Ground-state phase diagram of the hard-core lattice gas on the centred rectangular lattice

The infinite centred rectangular lattice consists of the integer points (x, y) with x + y even, with metric R² = x² + 2y². Each site has an occupation n = 0 or 1, and H = Σ V nᵢnⱼ − Σ μ nᵢ, counting each pair once, with couplings labelled by symmetry class. No two particles may form a pair of class 1, 2, 3, 4, 5 or 6.

class | R² | example | pairs per site
1 | 3 | (0,0) to (1,1) | 2
2 | 4 | (0,0) to (2,0) | 1
3 | 8 | (0,0) to (0,2) | 1
4 | 11 | (0,0) to (3,1) | 2
5 | 12 | (0,0) to (2,2) | 2
6 | 16 | (0,0) to (4,0) | 1
7 | 19 | (0,0) to (1,3) | 2
9 | 27 | (0,0) to (3,3) | 2
9′ | 27 | (0,0) to (5,1) | 2

Bound the ground-state energy per site, E₀, for all real V₇, V₉, V₉′ and μ.

With spatial averages θ = ⟨n⟩ and P = ⟨nᵢnⱼ⟩, the energy per site is E = −μθ + 2V₇P₇ + 2V₉P₉ + 2V₉′P₉′. An inequality that holds in every state of a small cluster can be averaged over all the cluster's symmetry images. That makes it a linear constraint on these moments in any configuration, periodic or not. Below, a, b, c, … are the values on a cluster's sites, in order, and brackets give the classes of their pairs.

On the triangle a (0,0), b (5,1), c (0,2) [ac excluded; ab, bc in class 9′], the integer N = a−b+c has ⟨N⟩ = θ and ⟨N²⟩ = 3θ − 4P₉′, so N(N−1) ≥ 0 gives L₁ = θ − 2P₉′ ≥ 0.
On the 4-site cluster a (−2,0), b (0,0), c (2,0), d (1,3) [ab, ac, bc excluded; bd, cd in 7; ad in 9], N = a+b+c−d has ⟨N⟩ = 2θ and ⟨N²⟩ = 4θ − 4P₇ − 2P₉, so N(N−1) ≥ 0 gives L₂ = θ − 2P₇ − P₉ ≥ 0.
On a (−2,0), b (0,0), c (1,1), d (2,2), e (−3,3) [ab, ac, bc, bd, cd excluded; ae in 7; ad, ce in a further class 8, with R² = 24; be in 9; de in 9′], N = a+b+c+d−e has ⟨N⟩ = 3θ and ⟨N²⟩ = 5θ − 2P₇ − 2P₉ − 2P₉′, so N(N−1) ≥ 0 gives L₃ = θ − P₇ − P₉ − P₉′ ≥ 0.
On a (−1,−1), b (1,−1), c (3,−1), d (−2,0), e (0,0), f (2,0), g (−1,1), k (1,1), l (3,1), m (0,2), o (2,2), add these lines, whose means follow the arrows:
  2c − (a + b + d + e + f + g + k + l + m + o) → −8θ
  am + bm + bo → 3P₇
  ao − 2cm → −P₉
  dl − 2cd → −P₉′
  al + do − 2cg → 0, in class 8
Over 24 allowed states the least sum is −1, so L₄ = 1 − 8θ + 3P₇ − P₉ − P₉′ ≥ 0.
On the sites of L₄, add:
  2o − (a + b + c + d + e + f + g + k + l + m) → −8θ
  am + bm − 2(bo + co) → −2P₇
  cm − 2ao → −P₉
  3cd + dl → 4P₉′
  al + cg − 2do → 0, in class 8
Over 24 allowed states the least sum is −1, so L₅ = 1 − 8θ − 2P₇ − P₉ + 4P₉′ ≥ 0.
On the sites of L₄, add:
  2d − (a + b + c + e + f + g + k + l + m + o) → −8θ
  3co + am + bm + bo → 6P₇
  ao + cm → 2P₉
  −2(cd + dl) → −4P₉′
  al + cg − 2do → 0, in class 8
Over 24 allowed states the least sum is −1, so L₆ = 1 − 8θ + 6P₇ + 2P₉ − 4P₉′ ≥ 0.

These, with the obvious P₇ ≥ 0, P₉ ≥ 0 and P₉′ ≥ 0, enclose a polytope with 7 vertices. As E is linear, its least value at a vertex bounds E₀ from below.

vertex | k with Lₖ = 0 | θ | P₇ | P₉ | P₉′ | E
I | 1, 2, 3 | 0 | 0 | 0 | 0 | 0
II | 1, 2, 3, 4, 5, 6 | 1/7 | 1/14 | 0 | 1/14 | (V₇ + V₉′ − μ)/7
III | 4, 5, 6 | 1/8 | 0 | 0 | 0 | −μ/8
IV | 2, 5 | 1/9 | 1/18 | 0 | 0 | (V₇ − μ)/9
V | 2, 3, 4, 5 | 1/9 | 0 | 1/9 | 0 | (2V₉ − μ)/9
VI | 1, 3, 4, 6 | 1/9 | 0 | 1/18 | 1/18 | (V₉ + V₉′ − μ)/9
VII | 1, 6 | 1/10 | 0 | 0 | 1/20 | (V₉′ − μ)/10

Periodic structures realize these:
I: the empty lattice.
II: particles only where x + 2y ≡ 0 mod 7 (7-site cell).
III: particles only where x + 2y ≡ 0 mod 8 (8-site cell).
IV: particles only where 3x − y ≡ 0 mod 9 (9-site cell).
V: particles only at (0,0), with periods (3,3), (3,−3) (9-site cell).
VI: particles only where 2x + y ≡ 0 mod 9 (9-site cell).
VII: particles only where x − 5y ≡ 0 mod 20 (10-site cell).

As all 7 are realized, the bound is always exact. A realized vertex is a ground state wherever no adjacent vertex (in brackets) is lower, for example:
V: μ ≥ 2V₉ (I), 9V₇ + 9V₉′ ≥ 14V₉ + 2μ (II), 16V₉ + μ ≤ 0 (III), V₇ ≥ 2V₉ (IV), V₉′ ≥ V₉ (VI).
VI: μ ≥ V₉ + V₉′ (I), 9V₇ + 2V₉′ ≥ 7V₉ + 2μ (II), 8V₉ + 8V₉′ + μ ≤ 0 (III), V₉ ≥ V₉′ (V), μ ≥ 10V₉ + V₉′ (VII).
VII: μ ≥ V₉′ (I), 10V₇ + 3V₉′ ≥ 3μ (II), 4V₉′ + μ ≤ 0 (III), 10V₉ + V₉′ ≥ μ (VI).

The last table starts from the box in which each moment has its own range, and admits the Lₖ by cluster size. It counts the region's vertices and those that a structure realizes. The searches whose results were kept took 0.3 s, with candidate clusters and inequalities already listed.

inequalities | vertices | realized | relative volume
none | 16 | 1 | 178000
up to 3 sites | 12 | 1 | 44400
up to 4 sites | 7 | 1 | 5550
up to 5 sites | 7 | 1 | 4630
up to 11 sites | 7 | 7 | 1.00